Bottom of the lowest band, from local energies, in an oblique lattice with plane group p1

A particle in the infinite continuum has H = −∇² + V, where

V = 0.2 C₁ + 0.2 C₂ + 0.2 C₃
C₁ = sin x
C₂ = cos y
C₃ = cos(x − y)

The coordinates are the phases bᵢ·r of the cell's reciprocal basis, so ∇² = ∂x² + 0.5∂x∂y + 1.25∂y², with energies in units of ħ²b₁²/2m. Reciprocal vectors G = (h, j) have integer entries, and |G|² = h² + 0.5hj + 1.25j². Bound the least energy E₀, which is measured from V's mean.

Bounds are rounded outwards (lower ones down, upper ones up). Percentages come from the printed numbers.

Term by term V ≥ −(0.2×1 + 0.2×1 + 0.2×1) = −0.6, and subdividing the cell proves V ≥ v = −0.52. To improve on E₀ ≥ −0.52, write H = (∇ + ∇S)†·(∇ + ∇S) + ε, with S real and periodic. Here ε = V + ∇²S − |∇S|² is the local energy of exp(−S). The first term is nonnegative and annihilates exp(−S), so min ε ≤ E₀ ≤ max ε (Barta).

Build S from C₁, C₂ and C₃. Each symmetrized wave C below has −∇²C = tC, so its coefficient in ∇Cᵢ·∇Cⱼ is that in CᵢCⱼ times (tᵢ + tⱼ − t)/2.

wave | t | size at most
C₁ | 1 | 1
C₂ | 1.25 | 1
C₃ | 1.75 | 1
C₄ = cos x | 1 | 1
C₅ = sin y | 1.25 | 1
C₆ = sin(x − y) | 1.75 | 1
C₇ = sin(x + y) | 2.75 | 1
C₈ = cos 2x | 4 | 1
C₉ = sin(2x − y) | 4.25 | 1
C₁₀ = cos(x − 2y) | 5 | 1
C₁₁ = cos 2y | 5 | 1
C₁₂ = cos(2x − 2y) | 7 | 1

C₁² = 1/2 − (1/2) C₈, so |∇C₁|² = 1/2 + (1/2) C₈
C₁C₂ = (1/2) C₆ + (1/2) C₇, so ∇C₁·∇C₂ = (1/8) C₆ − (1/8) C₇
C₁C₃ = (1/2) C₅ + (1/2) C₉, so ∇C₁·∇C₃ = (3/8) C₅ − (3/8) C₉
C₂² = 1/2 + (1/2) C₁₁, so |∇C₂|² = 5/8 − (5/8) C₁₁
C₂C₃ = (1/2) C₄ + (1/2) C₁₀, so ∇C₂·∇C₃ = (1/2) C₄ − (1/2) C₁₀
C₃² = 1/2 + (1/2) C₁₂, so |∇C₃|² = 7/8 − (7/8) C₁₂

For S = s₁C₁ + s₂C₂ + s₃C₃, ε has mean −0.5 s₁² − 0.625 s₂² − 0.875 s₃², and its terms include C₁ times 0.2 − s₁, C₂ times 0.2 − 1.25 s₂ and C₃ times 0.2 − 1.75 s₃.

The coefficients 0.2, 0.16 and 4/35 would make ∇²S cancel V. Tuned for a term-by-term estimate, S = 0.2 C₁ + 0.16 C₂ + 0.11 C₃ gives
ε = −0.0465875 + 0.0075 C₃ − 0.0176 C₄ − 0.0165 C₅ − 0.008 C₆ + 0.008 C₇ − 0.02 C₈ + 0.0165 C₉ + 0.0176 C₁₀ + 0.016 C₁₁ + 0.0105875 C₁₂.
The waves add up to at most 0.13829 in size, so E₀ ≥ −0.1849.

Tuned for the true minimum, S = 0.15 C₁ + 0.13 C₂ + 0.11 C₃ gives
ε = −0.0324 + 0.05 C₁ + 0.0375 C₂ + 0.0075 C₃ − 0.0143 C₄ − 0.012375 C₅ − 0.004875 C₆ + 0.004875 C₇ − 0.01125 C₈ + 0.012375 C₉ + 0.0143 C₁₀ + 0.0105625 C₁₁ + 0.0105875 C₁₂.
At (3π/2, π), ε ≈ −0.1087, and subdivision proves −0.1197 ≤ ε ≤ 0.086 everywhere.

Since min ε is concave in S, it can be maximized numerically, and then proved by subdivision. The listed waves join S in order of their terms' sizes in the last ε above. The shortfall is measured from the upper end of −0.047188 ≤ E₀ ≤ −0.047187, which Ritz's method and a Schur complement give in 445 fully symmetric functions (the ground state is positive, so it has that symmetry).

waves in S | rounded coefficients of C₁, C₂, C₃ | E₀ ≥ | relative shortfall | time
C₁, C₂ and C₃ | 0.15, 0.12, 0.11 | −0.1185 | 151% | 53 ms
+ C₄, C₁₀ | 0.16, 0.14, 0.11 | −0.1088 | 131% | 51 ms
+ C₅, C₈, C₉ | 0.20, 0.15, 0.11 | −0.0755 | 60% | 54 ms
+ C₆, C₇, C₁₁, C₁₂ | 0.19, 0.16, 0.11 | −0.0552 | 17% | 82 ms
+ 12 more from the previous row's ε | 0.20, 0.16, 0.11 | −0.0516 | 9.4% | 0.1 s
+ 24 more from the previous row's ε | 0.19, 0.16, 0.11 | −0.0505 | 7.0% | 0.4 s

Second-order perturbation theory gives −0.2²×(1/2)/1 − 0.2²×(1/2)/1.25 − 0.2²×(1/2)/1.75 ≈ −0.04743, which is provably too low, by about 0.51% of |E₀|.

Scale V by λ, and compare the first row's bound and relative shortfall with those of the Schur complement on the 7 functions of least t, which lowers λV among the rest to a floor proved afresh for each λ. Barta's bounds use the unrounded coefficients.

λ | E₀ at most | floor of λV | rounded coefficients in S | Barta | Schur
0.25 | −0.002963450 | −0.13 | 0.047, 0.038, 0.029 | −0.00904 (205%) | −0.002963527 (0.0026%)
1 | −0.047187 | −0.52 | 0.15, 0.12, 0.11 | −0.1185 (151%) | −0.047268 (0.17%)
4 | −0.669 | −2.08 | 0.38, 0.32, 0.31 | −1.005 (50%) | −0.722 (7.9%)
16 | −5.21 | −8.32 | 0.79, 0.72, 0.72 | −5.84 (12%) | −7.17 (38%)

Barta's bound is the higher only at λ = 16.